Thermal correlation of the spin-½ XXZ model on the chain of linked triangles at T = 5

The infinite chain of linked triangles has sites A, B and C in each cell (x). With a bare letter meaning cell 0, the bonds of type 1 are the translates of A–B, A–C and B–C; those of type 2 are the translates of A–C(−1). Each site has Pauli matrices X, Y, Z, and H is the sum of XᵢXⱼ + YᵢYⱼ + (1/2) ZᵢZⱼ over bonds of type 1 and (1/2) XᵢXⱼ + (1/2) YᵢYⱼ + (1/4) ZᵢZⱼ over bonds of type 2. Bound ⟨X₁X₂⟩, where spin 1 is on A and spin 2 is on B, in any equilibrium state at temperature T = 5 that has all of H's symmetries.

Bounds are rounded outwards (lower ones down, upper ones up), unless marked "about". Gaps come from the printed numbers.

In equilibrium no local operator a can lower the free energy, which gives the energy–entropy balance ⟨a†[H,a]⟩/T ≥ ⟨a†a⟩ ln(⟨a†a⟩/⟨aa†⟩). The right side is convex, and so at least its tangent (1 + t)⟨a†a⟩ − c⟨aa†⟩ whenever c ≥ eᵗ.

Number the nearby sites 3 = C, 4 = C(−1). Then [H, X₁] = −2iZ₁Y₂ + iY₁Z₂ − 2iZ₁Y₃ + iY₁Z₃ − iZ₁Y₄ + (1/2)iY₁Z₄ and [H, Z₁] = −2iY₁X₂ + 2iX₁Y₂ − 2iY₁X₃ + 2iX₁Y₃ − iY₁X₄ + iX₁Y₄, and so on. Symmetry, with complex conjugation, reduces the averages needed below to m₁ = ⟨X₁X₂⟩, m₂ = ⟨Z₁Z₂⟩, m₃ = ⟨X₁X₄⟩, m₄ = ⟨Z₁Z₄⟩, m₅ = ⟨Z₂Z₄⟩ and m₆ = ⟨X₂X₄⟩. Each inequality is scaled to whole numbers.

For a lower bound:
a = X₂ − X₁ − iY₁Z₂ + iZ₁Y₂ has ⟨a†a⟩ = 4 − 8m₁ − 4m₂, ⟨aa†⟩ = 4 + 4m₂ and ⟨a†[H,a]⟩ = 12 − 24m₁ − 12m₂ − 4m₃ − m₄ + m₅ + 4m₆, and with t = 1, c = 11/4 gives 27 + 56m₁ + 83m₂ − 4m₃ − m₄ + m₅ + 4m₆ ≥ 0.
a = Z₂ − iX₁Y₂ + iY₁X₂ − Z₁ has ⟨a†a⟩ = 4 − 8m₁ − 4m₂, ⟨aa†⟩ = 4 + 8m₁ − 4m₂ and ⟨a†[H,a]⟩ = 16 − 32m₁ − 16m₂ − 4m₃ − m₄ + m₅ + 4m₆, and with t = 1, c = 11/4 gives 31 + 158m₁ − 31m₂ − 4m₃ − m₄ + m₅ + 4m₆ ≥ 0.
The positive operator (1 − X₂X₄)(1 + X₁X₄) gives 1 − m₁ + m₃ − m₆ ≥ 0.
Added with weights 3, 8, 42, these make 371 + 1390m₁ + m₂ − 2m₃ − 11m₄ + 11m₅ + 2m₆ ≥ 0. As no m exceeds 1 in size, m₁ ≥ −199/695, about −0.286.

For an upper bound:
a = Z₂ has ⟨a†a⟩ = 1, ⟨aa†⟩ = 1 and ⟨a†[H,a]⟩ = −8m₁, and with t = 0, c = 1 gives −m₁ ≥ 0.
So m₁ ≤ 0.

Imposing this for every a on k connected sites, at 12 equally spaced t up to ±1.1, with stationarity and positive density matrices on k + 1 sites, is a semidefinite program. Gaps are relative to the size of a 14-site cluster's uncertified −0.17.
k | shapes of k sites | unknown averages | m₁ ≥ | m₁ ≤ | gap | time
1 | 2 | 6 | −1.000 | 0.004 | 591% | 0.3 s
2 | 3 | 10 | −0.248 | −0.096 | 89% | 0.2 s
3 | 3 | 67 | −0.191 | −0.144 | 28% | 1 s

At k = 3, the range is [−0.684, 0.683] without the balance inequalities, [−0.367, −0.140] with only the negative t, [−0.191, −0.115] with only the positive t, and [−0.197, −0.140] with four t up to ±0.9. Leaving out stationarity gives [−0.191, −0.142]. At other temperatures, with the t spaced to suit, it is [−0.051, −0.047] at T = 20, [−0.099, −0.087] at T = 10, [−0.337, −0.179] at T = 5/2 and [−0.501, −0.150] at T = 5/4.